Ground-state energy of a 1:1:1 mixture of point ions with Z = 1, 2 and 6 in 2 dimensions

Classical point ions of the species P, Q and R, with charges Z = 1, 2 and 6, fill a plane in the proportions 1:1:1. The pair energy is Z_i Z_j/r. A rigid background of charge density −1 neutralizes them, so a formula unit takes the area 9. Bound E₀, the infimum of the energy per formula unit PQR over all periodic arrangements, with any cell.

Bounds are rounded outwards (lower ones down, upper ones up). Gaps and other differences come from the printed bounds.

Write 1/r = ∫ exp(−τr²) dτ/√(πτ). Each Gaussian is nonnegative and so is its transform, so it contributes at least the larger of 0 and ½[9π/τ − 41], from the mean density and ΣZ² = 41, before the background removes the first term. They cross at τ = (9/41)π. Integrating gives Onsager's smearing bound, E₀ ≥ −2 × 41 × √(9/41) ≥ −38.42.

Neutral crystals can coexist as thick slabs, and their energies add. The table gives Ewald energies per particle. It has the pure crystals and the best compounds tried (overall or for this composition), whose free parameters are tuned within a range.
formula | structure type | if unmixed | change | value, at most
P | triangular | – | – | −1.960515
Q | triangular | – | – | −5.545176
R | triangular | – | – | −28.813579
PR | checkerboard | −15.387047 | −0.081 | −15.467847
PQR | three-sublattice | −12.106423 | −0.014 | −12.120565
P₂R | double rows (b/a = 2.41) | −10.911536 | −0.083 | −10.994914
P₂R | centred honeycomb | −10.911536 | −0.067 | −10.978676
Q₂R | double rows (b/a = 2.7) | −13.301310 | −0.054 | −13.355224
P₄R | squares in squares | −7.331128 | −0.067 | −7.397863
Q₄R | squares in squares | −10.198857 | −0.043 | −10.241409
P₆R | triangles in triangles | −5.796667 | −0.052 | −5.849015
The lowest combination with the right composition is (1/2) P₂R + (1/2) Q₂R, with E ≤ −36.5252. Here P₂R is c2mm with a = 2.579 and b/a = 2.405, P at (0, 0.287), R at (0, 0). Here Q₂R is c2mm with a = 2.720 and b/a = 2.703, Q at (0, 0.295), R at (0, 0).

More generally, replace each pair energy by a smooth h_ij(r) that is no larger. If the matrix of Fourier transforms ĥ_ij(k) is positive semidefinite, the sum of h over all pairs and self-pairs is a sum of squares over k, so keeping k = 0 alone gives E₀ ≥ [Σ n_i n_j ∫(h_ij − v_ij)/9 − Σ n_i h_ii(0)]/2, where n = 1, 1, 1 and v_ij is the true pair energy. A semidefinite program takes h_ij as a Gaussian-smoothed pair energy plus a polynomial in r² times a Gaussian, and interval arithmetic verifies it. Its dual is the relaxed optimum, a set of neighbour shells (uncertified, and counted only above 0.02 neighbours) that no crystal need have. The table has the nearest shell of the pairs with R. Gaps are relative to the size of the upper bound.
method | R around P | R around Q | R around R | lower bound | gap | seconds (per Gaussian width)
Gaussians | – | – | – | −38.42 | 5.2% | –
degree 3 | 2.86 at 1.89 | 4.2 at 2.15 | 4.4 at 2.93 | −36.638 | 0.31% | 0.4
degree 7 | 3.09 at 1.85 | 3.57 at 2.08 | 2.01 at 2.67 | −36.5590 | 0.093% | 0.6
degree 15 | 3.03 at 1.85 | 3.64 at 2.08 | 1.68 at 2.64 | −36.5540 | 0.079% | 1.2
degree 25 | 3.02 at 1.85 | 3.61 at 2.08 | 1.71 at 2.64 | −36.5536 | 0.078% | 2.5
So −36.5536 ≤ E₀ ≤ −36.5252. For comparison, P₂R has 2 P around P at 1.37, 1 R around P at 1.78 and 2 R around R at 2.58; Q₂R has 2 Q around Q at 1.51, 2 R around Q at 2.03 and 2 R around R at 2.72.

Do the species mix? For one species with Z = 1 at density 1, the same method proves an energy ε of at least −1.9605158 per particle. By scaling, a fully separated state, whatever its crystals, has E ≥ Σ n Z^(3/2) ε ≥ −36.3193, and the pure crystals above give E ≤ −36.3192. The combination above is lower, so mixing saves between 0.2059 and 0.2344 per formula unit.